Ground-state bootstrap of a circuit of six Josephson junctions on three islands

Superconducting islands 1, 2 and 3 and the ground, 0, are joined by the junctions 1–0, 1–2 (area 0.75, flux phase π), 1–3 (area 2, flux phase π), 2–0, 2–3 (flux phase π) and 3–0. A junction of the default area, 1, has capacitance C and Josephson energy 3, in units of e²/2C. A further capacitance C joins 3–0. H = 4nᵀc⁻¹n + V, where c is the capacitance matrix in units of C, nⱼ = −i ∂/∂φⱼ counts Cooper pairs, with no cut-off, and
  V = −3 cos φ₁ − 3 cos φ₂ − 3 cos φ₃ + 6 cos(φ₁ − φ₃) + 2.25 cos(φ₁ − φ₂) + 3 cos(φ₂ − φ₃).
Bound the ground energy E₀ on both sides.

Bounds, including derived ones, are rounded outwards (lower ones down, upper ones up). Gaps and growth factors come from the printed numbers.

Here c = [3.75, −0.75, −2; −0.75, 2.75, −1; −2, −1, 5], so the charging energy is (51n₁² + 46n₁n₂ + 50n₁n₃ + 59n₂² + 42n₂n₃ + 39n₃²)/31. The ground state is invariant under (φ₁, φ₂, φ₃) → (−φ₁, −φ₂, −φ₃). For an angle θ, write i[H, θ] = 2κm with [θ, m] = i, and V′ = i[m, V]. The stationarity of m sin tθ is the recursion 2κt⟨m cos tθ m⟩ = ⟨V′ sin tθ⟩ − ½κt³⟨cos tθ⟩. For instance, at t = 1:
  θ = φ₁: κ = 51/31, m = (51n₁ + 23n₂ + 25n₃)/51, V′ = (51 sin φ₁ + 23 sin φ₂ + 25 sin φ₃ − 52 sin(φ₁ − φ₃) − 21 sin(φ₁ − φ₂) + 2 sin(φ₂ − φ₃))/17
    ⟨m cos θ m⟩ = (1581 − 867⟨cos φ₁⟩ − 651⟨cos φ₂⟩ − 1612⟨cos φ₃⟩ − 1581⟨cos 2φ₁⟩ − 713⟨cos(φ₁ + φ₂)⟩ − 775⟨cos(φ₁ + φ₃)⟩ + 775⟨cos(φ₁ − φ₃)⟩ + 713⟨cos(φ₁ − φ₂)⟩ + 1612⟨cos(2φ₁ − φ₃)⟩ + 651⟨cos(2φ₁ − φ₂)⟩ − 62⟨cos(φ₁ + φ₂ − φ₃)⟩ + 62⟨cos(φ₁ − φ₂ + φ₃)⟩)/3468
  θ = φ₁ − φ₃: κ = 40/31, m = 0.65n₁ + 0.05n₂ − 0.35n₃, V′ = 1.95 sin φ₁ + 0.15 sin φ₂ − 1.05 sin φ₃ − 6 sin(φ₁ − φ₃) − 1.35 sin(φ₁ − φ₂) − 1.2 sin(φ₂ − φ₃)
    ⟨m cos θ m⟩ = (−3720 + 651⟨cos φ₁⟩ + 1209⟨cos φ₃⟩ − 800⟨cos(φ₁ − φ₃)⟩ − 744⟨cos(φ₁ − φ₂)⟩ − 837⟨cos(φ₂ − φ₃)⟩ − 1209⟨cos(2φ₁ − φ₃)⟩ − 93⟨cos(φ₁ + φ₂ − φ₃)⟩ − 651⟨cos(φ₁ − 2φ₃)⟩ + 93⟨cos(φ₁ − φ₂ − φ₃)⟩ + 3720⟨cos(2φ₁ − 2φ₃)⟩ + 837⟨cos(2φ₁ − φ₂ − φ₃)⟩ + 744⟨cos(φ₁ + φ₂ − 2φ₃)⟩)/3200

For a real periodic F, H is the local energy ε = (H exp F)/exp F plus a positive form in the operators ∂ⱼ − ∂ⱼF. Take
  F = 0.5 cos φ₁ + 0.6 cos φ₂ + 0.4 cos φ₃ − 1.3 cos(φ₁ − φ₃) − 0.2 cos(φ₁ − φ₂) − 0.5 cos(φ₂ − φ₃)
  ∂₁F = −0.5 sin φ₁ + 1.3 sin(φ₁ − φ₃) + 0.2 sin(φ₁ − φ₂)
  ∂₂F = −0.6 sin φ₂ − 0.2 sin(φ₁ − φ₂) + 0.5 sin(φ₂ − φ₃)
  ∂₃F = −0.4 sin φ₃ − 1.3 sin(φ₁ − φ₃) − 0.5 sin(φ₂ − φ₃)
  ε = (−12439 − 11180 cos φ₁ − 10240 cos φ₂ − 9820 cos φ₃ + 1275 cos 2φ₁ + 1380 cos(φ₁ + φ₂) + 1000 cos(φ₁ + φ₃) + 25000 cos(φ₁ − φ₃) + 7930 cos(φ₁ − φ₂) + 2124 cos 2φ₂ + 1008 cos(φ₂ + φ₃) + 10744 cos(φ₂ − φ₃) + 624 cos 2φ₃ − 3380 cos(2φ₁ − φ₃) − 560 cos(2φ₁ − φ₂) − 212 cos(φ₁ + φ₂ − φ₃) − 1456 cos(φ₁ − 2φ₃) − 164 cos(φ₁ − φ₂ + φ₃) + 376 cos(φ₁ − φ₂ − φ₃) − 864 cos(φ₁ − 2φ₂) − 2280 cos(2φ₂ − φ₃) − 720 cos(φ₂ − 2φ₃) + 6760 cos(2φ₁ − 2φ₃) + 1248 cos(2φ₁ − φ₂ − φ₃) + 256 cos(2φ₁ − 2φ₂) + 2080 cos(φ₁ + φ₂ − 2φ₃) + 800 cos(φ₁ − 2φ₂ + φ₃) + 1400 cos(2φ₂ − 2φ₃))/6200
A sum of squares proves ε ≥ −6.47, so E₀ ≥ −6.47.

At level L, an operator O combines products of up to L of V's exponentials, and of up to L − 1 with one nⱼ. Every state has ⟨O†O⟩ ≥ 0, and the ground state is stationary and has ⟨O†[H, O]⟩ ≥ 0 too. The least and greatest ⟨H⟩ that they allow bound E₀, by exactly checked semidefinite duals. The gap is from the lower bound to the best trial energy, relative to the zero-point energy, E₀ − min V ≈ 3.86.

L | operators | lower, from ⟨O†O⟩ alone | lower | upper | gap | seconds
1 | 16 | −6.39 | −6.25 | none | 0.092 | 0.1
2 | 94 | −5.928 | −5.8996 | −4.52 | 0.0017 | 30

Trial states give E₀ ≤ −4.11 (a product state) and E₀ ≤ −5.8932 (all |nⱼ| ≤ 9). With constraints left out at level 2:

restriction | lower | distance from the best trial energy grows by
only multiples of one term's angle | −5.909 | ×2.5
no new operator uses φ₂ | −5.942 | ×7.6
no new operator uses φ₃ | −5.905 | ×1.8

The constraints bound other means too. The last two columns are uncertified.

mean of | certified at level 2, with ⟨H⟩ ≤ the trial energy | an optimum of ⟨O†O⟩ ≥ 0 at level 1 | product state
cos φ₁ | [0.429, 0.529] | 0.50 | 0.81
cos(φ₁ − φ₂) | [0.409, 0.503] | 0.48 | 0.60
cos(φ₁ − φ₃) | [−0.8193, −0.8110] | −0.80 | −0.65
cos φ₂ | [0.656, 0.691] | 0.66 | 0.73

The mean of 2.25 cos(φ₁ − φ₂) is provably positive, so that term is frustrated. O = 0.4 sin φ₁ + 0.1 sin φ₂ − sin φ₃ + 0.2 sin(φ₁ − φ₃) + 0.2 sin(φ₁ − φ₂) + 0.4 sin(φ₂ − φ₃) has zero mean, ⟨O[H, O]⟩ ≤ 1.749 and ⟨O²⟩ ≥ 1.481, so E₁ − E₀ ≤ 1.181 (diagonalization gives 0.994). With a flux phase of 0 on junction 2–3 instead, level 2 and a trial state put E₀ in [−9.1929, −9.1853], lower by at least 3.28. The harmonic approximation min V + ½Σω, with min V ≈ −9.75 and ω ≈ 0.88, 2.45, 4.90, gives −5.635, which is provably too high.